Weighted cluster bounds for the Hubbard model on a chain with triangles and six sites per cell at n = 1/4

Spin-½ electrons move on an infinite one-dimensional lattice with sites A, B, C, D, E and F in each cell. Each cell's bonds, with the far end's cell offset in brackets, are of four types:
  α: A–B, E–F
  β: A–C, A–D, C–F, D–F
  γ: A–F
  δ: F–A(1)
Coordination numbers are 5 for A and F, 1 for B and E, and 2 for C and D.

  H = −Σ_bonds t T_ij + Σ_sites U d_i,

with T_ij = Σ_σ (c†_iσ c_jσ + h.c.), n_i = n_i↑ + n_i↓ and d_i = n_i↑ n_i↓. Here t = 1 and U = 4. There are n = 1/4 electrons per site, or 3/2 per cell, and e is the ground-state energy per site. How well do clusters of 2 to 8 sites, and stars, bound e from below?

Bounds are rounded outwards (lower ones down, upper ones up), and levels are rounded down unless marked “about”. Unless stated otherwise, gaps and percentages come from the printed numbers.

Single bonds. Sharing each site's terms equally among its bonds writes H − μ Σ n_i, with μ = −3.2, as a sum of two-site operators h.
  α, 2 per cell (1 = A, 2 = B): h = −T_12 + 0.8 d_1 + 4 d_2 + 0.64 n_1 + 3.2 n_2. With N = 0 to 4 electrons the lowest levels are 0, 1.92 − 0.04√1649 ≥ 0.2956, 1.2401, 5.1113 and 12.48.
  β, 4 per cell (1 = A, 2 = C): h = −T_12 + 0.8 d_1 + 2 d_2 + 0.64 n_1 + 1.6 n_2. The levels are 0, 1.12 − 0.04√769 ≥ 0.0107, 0.5255, 4.76 − 0.04√1354 ≥ 3.2881 and 7.28.
  γ, 1 per cell (1 = A, 2 = F): h = −T_12 + 0.8(d_1 + d_2) + 0.64(n_1 + n_2). The levels are 0, −0.36, 1.68 − 0.4√26 ≥ −0.3597, 1.72 and 4.16.
  δ, 1 per cell (1 = F, 2 = A): the same h as γ.
A cell has ⟨Σ n_i⟩ = 1.5, so e ≥ [2 × (0) + 4 × (0) − 0.36 − 0.36 − 3.2 × 1.5]/6 = −0.9200.

Stars. Give each site its own terms, with μ = −1.5, and half of each of its bonds. Its neighbours then enter through a single orbital 2, with hopping ½√(Σt²).
  A and F: Σt² = 5 × 1², so h = −√1.25 T_12 + 4 d_1 + 1.5 n_1, with lowest levels 0, 0.75 − 0.25√29 ≥ −0.5963, −1.0941, 4.25 − 0.25√141 ≥ 1.2814 and 7 for N = 0 to 4.
  B and E: Σt² = 1², so h = −0.5 T_12 + 4 d_1 + 1.5 n_1, with lowest levels 0, 0.75 − 0.25√13 ≥ −0.1514, −0.2904, 4.25 − 1.25√5 ≥ 1.4549 and 7 for N = 0 to 4.
  C and D: Σt² = 2 × 1², so h = −√0.5 T_12 + 4 d_1 + 1.5 n_1, with lowest levels 0, 0.75 − 0.25√17 ≥ −0.2808, −0.5278, 4.25 − 0.25√129 ≥ 1.4105 and 7 for N = 0 to 4.
So e ≥ [2 × (−1.0941) + 2 × (−0.2904) + 2 × (−0.5278) − 1.5 × 1.5]/6 ≥ −1.0125.

Upper bounds come from trial states. Uncorrelated sites, filled at random so as to minimize just the on-site terms, have energy 0. A Hartree–Fock state with no appreciable local spins and about equal densities on equivalent sites gives e ≤ −0.6828. Matrix-product states of bond dimension 16, 40 and 100 give e ≤ −0.7065, −0.7089 and −0.7093. A gap is the distance from a lower bound to −0.7093, relative to the energy 0.7093 gained over the uncorrelated sites.

Anderson's clusters. Averaging a ground state over the lattice's symmetries keeps its energy and gives equivalent terms equal means. The equivalent sites are A ~ F, B ~ E and C ~ D. So if a cluster operator h has the same total coefficient, for each type of term, as one cell of H − μ Σ n_i, then 6e − 1.5μ = ⟨h⟩, which is at least the lowest level λ of h over all sectors of particle number and Sᶻ. Each bound has its own best μ, and a cluster's means refer to a mixture of the lowest states of h with the right density. Several clusters (I, II, …) may share h, and then their λ add. In equal sharing, each of them counts once for every symmetric copy that it has per cell. The table gives the lower bound on e when each total is shared equally, and when the shares are optimized. Sites are named by position, so B1 is site B of cell 1.
row | sites | shape | bonds | largest sector | equal weights | optimized | gap | seconds
(a) | A0 C0 F0; E0 F0 A1 | triangle; path | 2β 1γ; 1α 1δ | 9 | −0.8582 | −0.8247 | 16% | <0.1
(b) | A0 B0 C0 F0; A0 C0 F0 A1 | triangle, one dangling site; triangle, one dangling site | 1α 2β 1γ; 2β 1γ 1δ | 36 | −0.8327 | −0.7960 | 12% | 0.1
(c) | A0 C0 E0 F0 A1 | triangle, two dangling sites | 1α 2β 1γ 1δ | 100 | −0.8697 | −0.7933 | 12% | 0.1
(d) | A0 C0 D0 E0 F0 A1 | two triangles, two dangling sites | 1α 4β 1γ 1δ | 400 | −0.8672 | −0.7902 | 11% | 0.3
(e) | A0 B0 C0 D0 E0 F0 A1 | two triangles, three dangling sites | 2α 4β 1γ 1δ | 1225 | −0.8575 | −0.7900 | 11% | 0.7
(f) | A0 C0 D0 E0 F0 A1 C1 F1 | three triangles, one dangling site | 1α 6β 2γ 1δ | 4900 | −0.8035 | −0.7477 | 5.4% | 8
(g) | F0 A1 B1 C1 D1 E1 F1 A2 | two triangles, four dangling sites | 2α 4β 1γ 2δ | 4900 | −0.8927 | −0.7539 | 6.3% | 3
With equal weights (c), (d), (e) and (g) each lose to some smaller cluster. Optimized, (b) with 4 sites beats every equal-weight row.

Number the sites as listed, from 1. Row (a) has bonds β 12 23, γ 13 in I and α 12, δ 23 in II. Its optimized weights, at μ = −2.53, round to
  h on I = −4(T_12 + T_23)/2 − T_13 + 8.1(d_1 + d_3)/2 + 8 d_2 + 2.27(n_1 + n_3)/2 + 5.06 n_2.
  h on II = −2 T_12 − T_23 − 0.09 d_2 − 0.01 d_3 + 8 d_1 + 1.79 n_2 + n_3 + 5.06 n_1.
With 0, 1, 2, … electrons the lowest levels are about 0.00, −1.153, −1.154, 2.73, 8.56, 16.88, 30.76 on I; 0.000, −0.0002, 0.0002, 1.82, 3.69, 10.20, 23.60 on II. The proved minima give e ≥ [−1.1544 − 0.0003 − 2.53 × 1.5]/6 ≥ −0.8250. A separate certificate, not shown, has less rounded coefficients, and its own minima over all particle numbers give −0.8247.

Row (c) has bonds α 34, β 12 24, γ 14, δ 45. Its optimized weights, at μ = −2.76, round to
  h = −2 T_34 − 1.53 T_12 − 2.47 T_24 − T_14 − T_45 + 2.01 d_1 + 5 d_4 + 0.99 d_5 + 8 d_3 + 8 d_2 + 1.52 n_1 + 3.25 n_4 + 0.75 n_5 + 5.52 n_3 + 5.52 n_2.
The levels are about 0.00, −0.616, −0.621, 0.55, 2.32, 6.12, 10.77, 17.79, 28.00, 42.05, 57.12. The proved minimum gives e ≥ [−0.6212 − 2.76 × 1.5]/6 ≥ −0.7936. A separate certificate with less rounded coefficients gives −0.7933.

Row (d) has bonds α 45, β 12 13 25 35, γ 15, δ 56. Its optimized weights, at μ = −2.82, round to
  h = −2 T_45 − 1.03(T_12 + T_13)/2 − 2.97(T_25 + T_35)/2 − T_15 − T_56 + 1.73 d_1 + 5.47 d_5 + 0.8 d_6 + 8 d_4 + 8(d_2 + d_3)/2 + 1.31 n_1 + 3.49 n_5 + 0.84 n_6 + 5.64 n_4 + 5.64(n_2 + n_3)/2.
The levels are about 0.00, −0.509, −0.511, 0.60, 2.21, 5.19, 8.55, 12.38, 17.89, 24.46, 32.12, 43.37, 57.84. The proved minimum gives e ≥ [−0.5110 − 2.82 × 1.5]/6 ≥ −0.7902.

Row (g) has bonds α 23 67, β 24 25 47 57, γ 27, δ 12 78. In its certificate, at μ = −1.97, h is the sum over rows of the coefficient times the average of the operators.
operators | equal share | mean at equal shares (uncertified) | optimized coefficient, rounded
d_i on A and F, total 8:
  d_1, d_8 | 1/2 | 0.0003 | 0.49
  d_2, d_7 | 1/2 | 0.07 | 7.51
n_i on A and F, total 3.94:
  n_1, n_8 | 1/2 | 0.07 | 0.1
  n_2, n_7 | 1/2 | 0.63 | 3.84
The terms that leave no choice add −2(T_23 + T_67)/2 − 4(T_24 + T_25 + T_47 + T_57)/4 − T_27 − (T_12 + T_78)/2 + 8(d_3 + d_6)/2 + 8(d_4 + d_5)/2 + 3.94(n_3 + n_6)/2 + 3.94(n_4 + n_5)/2.
The levels are about 0.00, −1.00, −1.567, −1.568, −1.47, −1.07, −0.61, 1.05, 3.10, 5.62, 9.02, 13.87, 19.30, 25.69, 32.57, 39.98, 47.64. The proved minimum gives e ≥ [−1.5684 − 1.97 × 1.5]/6 = −0.7539. Equal weights let ⟨n_2⟩ exceed ⟨n_1⟩ by 0.56, and the optimum brings both to about 0.46.

Reweighting (g) gains 0.1388, or 76% of its gap at equal weights. By the unrounded bounds of separate runs, reweighting only n_i gives 92% of that gain and only d_i gives 31%.

The gap 0.0446 of (g) splits among the terms of H by the difference of their uncertified means:
term | coefficient per site | mean in the bound | in the best trial state | part of the gap
T_ij on β bonds | −2/3 | 0.624 | 0.609 | 0.010
T_ij on γ bonds | −1/6 | 0.866 | 0.818 | 0.008
T_ij on δ bonds | −1/6 | 0.729 | 0.564 | 0.028
Four smaller terms, not listed, make up −0.001.

Result: −0.7477 ≤ e ≤ −0.7093, a gap of 5.4%. The lower bound comes from row (f), by a separate certificate that is not shown. The best mean-field energy found, −0.6828, is too high by 0.0265 to 0.0649.